A particle in a convex heptagon

The vertices are A(0, 0), B(7, 0), C(10, 2), D(10, 6), E(5, 9), F(3, 8) and G(0, 3). Bound the lowest eigenvalue λ of the continuum −∇² with hard walls.

Bounds are rounded outwards (lower ones down, upper ones up), and mean energies are rounded up. Gaps and errors come from the printed bounds.

Each side has a linear function d that vanishes on it, and a point's distance from it is d/|∇d|.

side | function | length | value at (5, 4) | length/distance
AB | d₁ = y | 7 | 4 | 7/4
BC | d₂ = 3y + 14 − 2x | √13 | 16 | 13/16
CD | d₃ = 10 − x | 4 | 5 | 4/5
DE | d₄ = 60 − 3x − 5y | √34 | 25 | 34/25
EF | d₅ = x + 13 − 2y | √5 | 10 | 1/2
FG | d₆ = 5x + 9 − 3y | √34 | 22 | 17/11
GA | d₇ = x | 3 | 5 | 3/5

The area is S = 68, the perimeter P = 31.5035, and the last column adds up to Q = 7.3680. As 34d₁ + 5d₄ + 3d₆ = 327, the inradius is R ≤ 327/(34 + 5√34 + 3√34) ≤ 4.055. With j = 2.4048255… the first zero of J₀, the classical inequalities for convex regions give:

name | inequality | bound
Hersch | λ ≥ (π/2R)² | 0.1500
Makai | λ ≥ (πP/4S)² | 0.1323
Faber–Krahn | λ ≥ πj²/S | 0.2671
Pólya–Szegő | λ ≤ j²Q/2S | 0.3134
Pólya | λ ≤ (πP/2S)² | 0.5296

Next, |∇ψ|² = (1/10)(∂xψ + 3∂yψ)² + (1/10)(3∂xψ − ∂yψ)². The longest chords in these directions are 3×(1, 3) (between E and (2, 0)) and (53/18)×(3, −1) (between C and (7/6, 89/18)). On a chord t×v, the squared derivative along v costs at least π²/t², so λ ≥ π²(1/90 + 162/14045) ≥ 0.2235.

Barta's bound is the infimum of −∇²φ/φ for a positive φ. With φ = d₁^0.7 d₂^0.3 d₃^0.8 d₄^0.4 d₅^0.6 d₆^0.4 d₇^0.6 that ratio is

0.21/d₁² + 2.73/d₂² + 0.16/d₃² + 8.16/d₄² + 1.2/d₅² + 8.16/d₆² + 0.24/d₇² − 1.26/(d₁d₂) + 2.8/(d₁d₄) + 1.68/(d₁d₅) + 1.68/(d₁d₆) − 0.96/(d₂d₃) + 2.16/(d₂d₄) + 2.88/(d₂d₅) + 4.56/(d₂d₆) + 0.72/(d₂d₇) − 1.92/(d₃d₄) + 0.96/(d₃d₅) + 3.2/(d₃d₆) + 0.96/(d₃d₇) − 3.36/(d₄d₅) + 1.44/(d₄d₇) − 5.28/(d₅d₆) − 0.72/(d₅d₇) − 2.4/(d₆d₇).

Exact Bernstein coefficients on 12 triangles show it to be at least 0.192. At (5, 4.4), where d = (4.4, 17.2, 5, 23, 9.2, 20.8, 5), it is 0.1927. This bound is below Faber–Krahn's.

Crouzeix–Raviart elements prove λ₂ ≥ 0.648, so Temple's bound is mean − variance/(0.648 − mean). The trial states are d₁d₂d₃d₄d₅d₆d₇ times a polynomial. The mean energy and variance below belong to the polynomial that is best for Temple, and Rayleigh's upper bound has its own.

degree | terms | mean | variance | Temple | Rayleigh | gap/Rayleigh | time
0 | 1 | 0.3110 | 0.04934 | 0.1645 | 0.3110 | 47% | 8 ms
1 | 3 | 0.3127 | 0.0468 | 0.1731 | 0.3075 | 44% | 9 ms
2 | 6 | 0.3037 | 0.03913 | 0.1900 | 0.2926 | 35% | 10 ms
4 | 15 | 0.2979 | 0.02752 | 0.2192 | 0.2889 | 24% | 30 ms
6 | 28 | 0.2957 | 0.02063 | 0.2371 | 0.2880 | 18% | 40 ms
8 | 45 | 0.29513 | 0.01735 | 0.2459 | 0.28762 | 15% | 60 ms

Lehmann–Goerisch with 856 quintic finite-element functions gives 0.2873188 ≤ λ ≤ 0.2873191. Measured from the latter, Temple's error at degree 8 is about 140 times Rayleigh's. At G, with 149.0°, ψ grows as r^1.21, but these polynomials as r².